The spectral gap from a supersymmetric partner

(a) On the line let W = 2x³ − x/4 − 3/2 and H₋ = −d²/dx² + W² − W′. Bound the gap Δ above its ground state.
(b) As in (a), with W = 2x³ − x/2 − 3/2.
(c) As in (a), with W = 2x³ − x − 3/2.

Bounds are rounded outwards (lower ones down, upper ones up). Percentages come from the rounded numbers as printed.

(a) With Q = d/dx + W, H₋ = Q†Q annihilates the normalizable exp(−∫W). QQ† has the same spectrum without that zero, so Δ is the lowest level of H = QQ† = −d²/dx² + V, with V = W² + W′. Here V = 4x⁶ − x⁴ − 6x³ + 97x²/16 + 3x/4 + 2.

The Bakry–Émery bound Δ ≥ inf 2W′ says nothing, as 2W′ = 12x² − 1/2 gets down to about −0.50.

For real w(x), integrating ‖ψ′ + wψ‖² by parts gives H = A†A + U, with A = d/dx + w and U = V + w′ − w². As A†A ≥ 0, Δ ≥ inf U, and a number lies under U if the difference can be written with no negative term.

With w = ax, U = 4x⁶ − x⁴ − 6x³ + (97/16 − a²)x² + 3x/4 + a + 2, and inf U is largest near a = 1.80. For w = 11x/6,
  w′ = 11/6 and w² = 121x²/36
  U = 4x⁶ − x⁴ − 6x³ + 389x²/144 + 3x/4 + 23/6
  U − 59/16 = 4x⁶ − x⁴ − 6x³ + 389x²/144 + 3x/4 + 7/48 = (x − 5/6)²[4x²(x + 5/6)² + (41/9)(x + 43/246)² + 68/1107] + (1/16)(x − 14/81)² + 61/13122 ≥ 0
so Δ ≥ 59/16 > 3.68.

With w = kx² + bx + a, U = 4x⁶ − (k² + 1)x⁴ − (2bk + 6)x³ + (−2ak − b² + 97/16)x² + (−2ab + 2k + 3/4)x − a² + b + 2, and inf U is largest near a = −0.316, b = 2.27 and k = −0.732. For w = −5x²/6 + 7x/3 − 1/3,
  w′ = 7/3 − 5x/3 and w² = 25x⁴/36 − 35x³/9 + 6x² − 14x/9 + 1/9
  U = 4x⁶ − 61x⁴/36 − 19x³/9 + x²/16 + 23x/36 + 38/9
  U − 201/50 = (x − 3/4)²[(x + 1/3)²[4(x + 5/12)² + 113/72] + (1/8)(x + 47/54)² + 4823/373248] + (25/4608)(x − 19/100)² ≥ 0
so Δ ≥ 201/50 = 4.02.

No orthogonality is needed for an upper bound on the partner. Take ψ = φ = e^(−3(x − 1/6)²/2), so that ψ′/φ = 1/2 − 3x. Averaging over the normalized φ², x is Gaussian with mean 1/6 and variance 1/6, so ⟨x⟩ = 1/6, ⟨x²⟩ = 7/36, ⟨x³⟩ = 19/216, ⟨x⁴⟩ = 145/1296 and ⟨x⁶⟩ = 4951/46656. Then
  kinetic = ⟨9x² − 3x + 1/4⟩ = 7/4 − 1/2 + 1/4 = 3/2
  potential = ⟨4x⁶ − x⁴ − 6x³ + 97x²/16 + 3x/4 + 2⟩ = 4951/11664 − 145/1296 − 19/36 + 679/576 + 1/8 + 2 = 144103/46656
and Δ ≤ 3/2 + 144103/46656 < 4.59.

So 4.02 ≤ Δ ≤ 4.59, a gap of 13% of Δ itself. Numerically (uncertified) Δ ≈ 4.517. On the same scale the lower bounds 3.68 and 4.02 miss it by 19% and 11%, and the upper by 1.6%.

(b) Here V = 4x⁶ − 2x⁴ − 6x³ + 25x²/4 + 3x/2 + 7/4.

The Bakry–Émery bound Δ ≥ inf 2W′ says nothing, as 2W′ = 12x² − 1 gets down to about −1.0.

With w = ax, U = 4x⁶ − 2x⁴ − 6x³ + (25/4 − a²)x² + 3x/2 + a + 7/4, and inf U is largest near a = 1.93. For w = 11x/6,
  w′ = 11/6 and w² = 121x²/36
  U = 4x⁶ − 2x⁴ − 6x³ + 26x²/9 + 3x/2 + 43/12
  U − 137/40 = 4x⁶ − 2x⁴ − 6x³ + 26x²/9 + 3x/2 + 19/120 = (x + 1/6)²[4(x² − x/6 − 5/8)² + (29/9)(x − 337/348)² + 89/3132] + (1/8)(x + 73/162)² + 2531/524880 ≥ 0
so Δ ≥ 137/40 = 3.425.

Take ψ = φ = e^(−4(x − 1/12)²/3), so that ψ′/φ = 2/9 − 8x/3. Averaging over the normalized φ², x is Gaussian with mean 1/12 and variance 3/16, so ⟨x⟩ = 1/12, ⟨x²⟩ = 7/36, ⟨x³⟩ = 41/864, ⟨x⁴⟩ = 1175/10368 and ⟨x⁶⟩ = 41057/373248. Then
  kinetic = ⟨64x²/9 − 32x/27 + 4/81⟩ = 112/81 − 8/81 + 4/81 = 4/3
  potential = ⟨4x⁶ − 2x⁴ − 6x³ + 25x²/4 + 3x/2 + 7/4⟩ = 41057/93312 − 1175/5184 − 41/144 + 175/144 + 1/8 + 7/4 = 281699/93312
and Δ ≤ 4/3 + 281699/93312 < 4.353.

So 3.425 ≤ Δ ≤ 4.353, a gap of 22% of Δ itself. Numerically (uncertified) Δ ≈ 4.2781. On the same scale the lower bound misses it by 20%, and the upper by 1.8%.

(c) Here V = 4x⁶ − 4x⁴ − 6x³ + 7x² + 3x + 5/4.

The Bakry–Émery bound Δ ≥ inf 2W′ says nothing, as 2W′ = 12x² − 2 gets down to about −2.0.

With w = ax, U = 4x⁶ − 4x⁴ − 6x³ + (7 − a²)x² + 3x + a + 5/4, and inf U is largest near a = 2.12. For w = 25x/12,
  w′ = 25/12 and w² = 625x²/144
  U = 4x⁶ − 4x⁴ − 6x³ + 383x²/144 + 3x + 10/3
  U − 8/3 = 4x⁶ − 4x⁴ − 6x³ + 383x²/144 + 3x + 2/3 = (x + 1/3)²[4(x² − x/3 − 3/4)² + (26/9)(x − 40/39)² + 193/5616] + (1/4)(x − 73/324)² + 26243/419904 ≥ 0
so Δ ≥ 8/3 > 2.666.

With w = bx² + ax, U = 4x⁶ − (b² + 4)x⁴ − (2ab + 6)x³ + (7 − a²)x² + (2b + 3)x + a + 5/4, and inf U is largest near a = 2.24 and b = −1.17. For w = 9x/4 − 7x²/6,
  w′ = 9/4 − 7x/3 and w² = 49x⁴/36 − 21x³/4 + 81x²/16
  U = 4x⁶ − 193x⁴/36 − 3x³/4 + 31x²/16 + 2x/3 + 7/2
  U − 27/8 = (x + 3/4)²[4(x² − 3x/4 − 1/8)² + (5/36)(x − 3/4)² + 2135/27648] + (3481/27648)(x + 33/236)² ≥ 0
so Δ ≥ 27/8 = 3.375.

Take ψ = φ = e^(−3x²/2), so that ψ′/φ = −3x. Averaging over the normalized φ², x is Gaussian with mean 0 and variance 1/6, so ⟨x⟩ = 0, ⟨x²⟩ = 1/6, ⟨x³⟩ = 0, ⟨x⁴⟩ = 1/12 and ⟨x⁶⟩ = 5/72. Then
  kinetic = ⟨9x²⟩ = 3/2
  potential = ⟨4x⁶ − 4x⁴ − 6x³ + 7x² + 3x + 5/4⟩ = 5/18 − 1/3 + 7/6 + 5/4 = 85/36
and Δ ≤ 3/2 + 85/36 = 139/36 < 3.862.

So 3.375 ≤ Δ ≤ 3.862, a gap of 13% of Δ itself. Numerically (uncertified) Δ ≈ 3.7861. On the same scale the lower bounds 2.666 and 3.375 miss it by 30% and 11%, and the upper by 2.0%.